An organic radical with 6 nuclei, in a field

An electron spin 1/2 has H = 50 Sᶻ + Σ A S·I (model values, MHz) with 1 × ³¹P (I = 1/2, A = 40), 2 × ¹H (I = 1/2, A = 20), 2 × ¹⁹F (I = 1/2, A = 6) and 1 × ²H (I = 1, A = 4). Bound the lowest energy E at M = Sᶻ + Σ Iᶻ = −2 and 0.

Bounds are rounded outwards (lower ones down, upper ones up), and the pieces' minima and the coefficients in Hψ/ψ are rounded down. Gains and percentages come from the printed bounds.

A star of bonds has no sign problem, so by Perron–Frobenius each group's total spin K is maximal in the lowest state, K = (1/2, 1, 1, 1). Give each a piece A S·K + βSᶻ − μm, with m = Sᶻ + Kᶻ. These sum to H − μM if Σβ = 50 + 3μ, and then E ≥ μM + the sum of their minima. Their lower Breit–Rabi levels are −A/4 − μm − ½√(A²(K+½)² + 2Aβm + β²), or AK/2 ± β/2 − μm in the stretched states m = ±(K+½). With μ = 0, β = (32, 12, 4, 2) gives E ≥ −35.613 − 22.917 − 7.000 − 4.465 = −69.995 at every M.

Barta's bound is E ≥ min Hψ/ψ for any ψ > 0, with the off-diagonal elements made negative. View a group as 2K qubits with n up, and take ψ = Π zⁿ. To the diagonal energy, flip-flops add −Σ|A|z(2K − n)/2 with the electron up, and −Σ|A|n/(2z) with it down.

M = −2. The basis state Sᶻ = −1/2, Kᶻ = (1/2, 0, −1, −1) gives E ≤ −(50 + 40×1/2 − 6×1 − 4×1)/2 = −30. With μ = −8 the minima are:
  A = 40, β = 10.1, at m = 0: −10 − ½√(40² + 10.1²) ≥ −30.628
  A = 20, β = 17, at m = −1/2: −5 − 4 − ½√(30² − 340 + 17²) ≥ −23.569
  A = 6, β = 1.6, at m = −3/2 (stretched): 3 − 0.8 − 12 ≥ −9.800
  A = 4, β = −2.7, at m = −1/2: −1 − 4 − ½√(6² + 10.8 + 2.7²) ≥ −8.678
So E ≥ −30.628 − 23.569 − 9.800 − 8.678 + 16 = −56.675. With z = (1.56, 1.08, 0.185, 0.116), Hψ/ψ is at least:
  electron up, Σn = 1: −54.374 + 51.2n₁ + 20.8n₂ + 3.555n₃ + 2.232n₄, least at (0, 0, 0, 1): −52.142
  electron down, Σn = 2: 0 − 32.821n₁ − 19.26n₂ − 19.217n₃ − 19.242n₄, least at (1, 1, 0, 0): −52.081
So E ≥ −52.142 by Barta. Diagonalizing 13 states certifies [−42.8115, −42.8114], with ⟨Kᶻ⟩ ≈ (0.26, −0.02, −0.96, −0.99).

M = 0. The basis state Sᶻ = −1/2, Kᶻ = (1/2, 1, 0, −1) gives E ≤ −(50 + 40×1/2 + 20×1 − 4×1)/2 = −43. With μ = −3 the minima are:
  A = 40, β = 19.6, at m = 0: −10 − ½√(40² + 19.6²) ≥ −32.272
  A = 20, β = 9.4, at m = 1/2: −5 + 1.5 − ½√(30² + 188 + 9.4²) ≥ −20.650
  A = 6, β = 7.2, at m = −1/2: −1.5 − 1.5 − ½√(9² − 43.2 + 7.2²) ≥ −7.734
  A = 4, β = 4.8, at m = −1/2: −1 − 1.5 − ½√(6² − 19.2 + 4.8²) ≥ −5.656
So E ≥ −32.272 − 20.650 − 7.734 − 5.656 = −66.312. With z = (1.7, 1.7, 1.7, 1), Hψ/ψ is at least:
  electron up, Σn = 3: −82.2 + 54n₁ + 27n₂ + 8.1n₃ + 4n₄, least at (0, 0, 1, 2): −66.1
  electron down, Σn = 4: 0 − 31.765n₁ − 15.883n₂ − 4.765n₃ − 4n₄, least at (1, 2, 1, 0): −68.296
So E ≥ −68.296 by Barta. Diagonalizing 26 states certifies [−51.3233, −51.3232], with ⟨Kᶻ⟩ ≈ (0.42, 0.92, −0.02, −0.92).

Each bound's distance from the upper end of E's enclosure, relative to that end's gain below the basis state. The last two bounds optimize a log ψ that is quadratic in the n's:
M | gain | pieces | Barta | quadratic, lower | quadratic, upper
−2 | 12.8114 | 108% | 73% | −42.8115 (<0.01%) | −42.8114 (<0.01%)
0 | 8.3232 | 180% | 204% | −52.00 (8.1%) | −51.3155 (0.093%)